Free energy of the Ising model with couplings of both signs on the stacked triangular lattice with two types of bond

The infinite stacked triangular lattice has a site at each integer (x,y,z). Sites that differ by (1,0,0), (0,1,0) or (0,0,1) share a bond of type 1, and those that differ by (1,−1,0) share a bond of type 2. Each site has a spin + or −, and δᵢⱼ is 1 for equal spins and 0 otherwise. The Boltzmann weight has a factor (5/4)^δᵢⱼ for each bond of type 1 and (7/8)^δᵢⱼ for each bond of type 2. Up to a shift of the energy's zero, that is H = −ΣJσᵢσⱼ with βJ₁ = 0.112 and βJ₂ = −0.067. Z sums these weights on a box of N sites with free boundaries. Bound p = lim (ln Z)/N, which is −βf per site.

Bounds are rounded outwards (lower ones down, upper ones up). Gaps and percentages come from the printed numbers.

The best product state found is uniform. By Gibbs–Bogoliubov, p is at least any state's entropy plus its mean log weight, here ln 2 + (3/2) ln(5/4) + (1/2) ln(7/8), so p ≥ 0.9610.

Order the sites by z, then y, then x, and write the weight as a product of one factor W per site, which depends on that site and on a few earlier ones, its shield. Summing over the last site turns its W into a number R(shield), and so on backwards, so each site multiplies Z by between min R and max R. Moving a positive factor from some sites in one W to their translates in another leaves p unchanged, and can make R more even. Site 0 is the origin, and its shield is the first k of 1, 2, … = (−1,0,0), (1,−1,0), (0,−1,0), (0,0,−1), (0,1,−1), (1,0,−1), (2,−1,0), (−1,1,−1), (1,1,−1), (−1,2,−1), (0,2,−1), (2,0,−1), (−2,0,0), (3,−1,0). Shield states are listed up to reversing all spins.

With nothing moved, only the sites that interact with site 0 matter.
W = (5/4)^(δ₀₁ + δ₀₃ + δ₀₄) · (7/8)^δ₀₂, so R(++++) = 875/512 + 1 = 1387/512, R(+++−) = R(++−+) = R(+−−−) = 175/128 + 5/4 = 335/128, R(++−−) = R(+−+−) = R(+−−+) = 35/32 + 25/16 = 85/32, R(+−++) = 125/64 + 7/8 = 181/64.
Hence 335/128 ≤ e^p ≤ 181/64, and 0.962 ≤ p ≤ 1.040.

At k = 4, move factors from 1,3 to 0,2 and 2,3 to 0,1.
W = (5/4)^(δ₀₁ + δ₀₃ + δ₀₄) · (7/8)^δ₀₂ · (27/26)^(δ₀₂ − δ₁₃) · (44/45)^(δ₀₁ − δ₂₃), so R(++++) = 2.694, R(+++−) = 2.598, R(++−+) = 2.638, R(++−−) = 2.673, R(+−++) = 2.714, R(+−+−) = 1.471 + 1.094 = 2.565, R(+−−+) = 1.5625 + 1.1616 ≈ 2.724, R(+−−−) = 2.702.
Hence, rounding outwards, 2.564 ≤ e^p ≤ 2.725, and 0.941 ≤ p ≤ 1.003.

At k = 5, move factors from 1,3 to 0,2; 2,3 to 0,1 and 3,4 to 0,5.
W = (5/4)^(δ₀₁ + δ₀₃ + δ₀₄) · (7/8)^δ₀₂ · (40/39)^(δ₀₂ − δ₁₃) · (86/87)^(δ₀₁ − δ₂₃) · (38/37)^(δ₀₅ − δ₃₄), so R(+++++) = 2.669, R(++++−) = 2.650, R(+++−+) = 2.637, R(+++−−) = 2.633, R(++−++) = 2.674, R(++−+−) = 2.670, R(++−−+) = 2.630, R(++−−−) = 2.642, R(+−+++) = 2.734, R(+−++−) = 2.708, R(+−+−+) = 2.640, R(+−+−−) = 1.506 + 1.123 = 2.629, R(+−−++) = 1.605 + 1.135 = 2.740, R(+−−+−) = 2.728, R(+−−−+) = 2.631, R(+−−−−) = 2.636.
Hence, rounding outwards, 2.629 ≤ e^p ≤ 2.740, and 0.966 ≤ p ≤ 1.008.

At k = 6, move factors from 1,3 to 0,2; 1,4 to 0,6; 2,3 to 0,1 and 3,4 to 0,5.
W = (5/4)^(δ₀₁ + δ₀₃ + δ₀₄) · (7/8)^δ₀₂ · (30/29)^(δ₀₂ − δ₁₃) · (40/39)^(δ₀₆ − δ₁₄) · (64/65)^(δ₀₁ − δ₂₃) · (70/69)^(δ₀₅ − δ₃₄). The 32 sums run from R(++++−−) = 1.642 + 0.982 = 2.624 to R(+−−+++) = 1.5851 + 1.1204 ≈ 2.706.
Hence, rounding outwards, 2.624 ≤ e^p ≤ 2.706, and 0.964 ≤ p ≤ 0.996.

Next, arbitrary moved factors are optimized for each side separately, the lower one by a local search. The upper bound is then the Markov entropy decomposition, which replaces the entropy per site by that of a site given its shield. Gaps are relative to Δ = p − 0.9611, the gain over uniformly random states, which is 0.0197 at the midpoint of the best bounds.
k | shield states | p ≥ | p ≤ | gap/Δ | time
4 | 8 | 0.962 | 1.001 | 198% | 0.07 s
5 | 16 | 0.968 | 1.001 | 168% | 0.09 s
6 | 32 | 0.972 | 0.990 | 91% | 0.08 s
7 | 64 | 0.973 | 0.989 | 81% | 0.09 s
8 | 128 | 0.9776 | 0.9841 | 33% | 0.1 s
10 | 512 | 0.9776 | 0.9834 | 29% | 0.2 s
12 | 2,048 | 0.9795 | 0.9821 | 13% | 0.8 s
14 | 8,192 | 0.9796 | 0.9820 | 12% | 6 s

Adding (−1,1,−1) at k = 8 divides the gap by 2.5, while adding (2,−1,0) at k = 7 removes 11% of it. The Bethe approximation, 0.9820, is not excluded by the bounds. At k = 10, the upper bound is 1.040 with nothing moved, no better with one-site factors, 0.9835 with pairs, no better with triples and 0.9834 with four-site factors, as with all factors.

The local distribution that attains the k = 14 upper bound has, uncertified, ⟨δᵢⱼ⟩ = 0.557 on type 1 and ⟨δᵢⱼ⟩ = 0.472 on type 2, against 0.500 and 0.500 in the product state. With the weight (7/8)^(δᵢⱼ) changed to w^(δᵢⱼ), w = 35/44 gives p ≤ 0.9383 and w = 77/80 gives p ≤ 1.0283. As p is convex in ln w, with slope ⟨δᵢⱼ⟩ on type 2, chords to p ≥ 0.9796 prove 0.433 ≤ ⟨δᵢⱼ⟩ ≤ 0.511, averaged over bonds of type 2.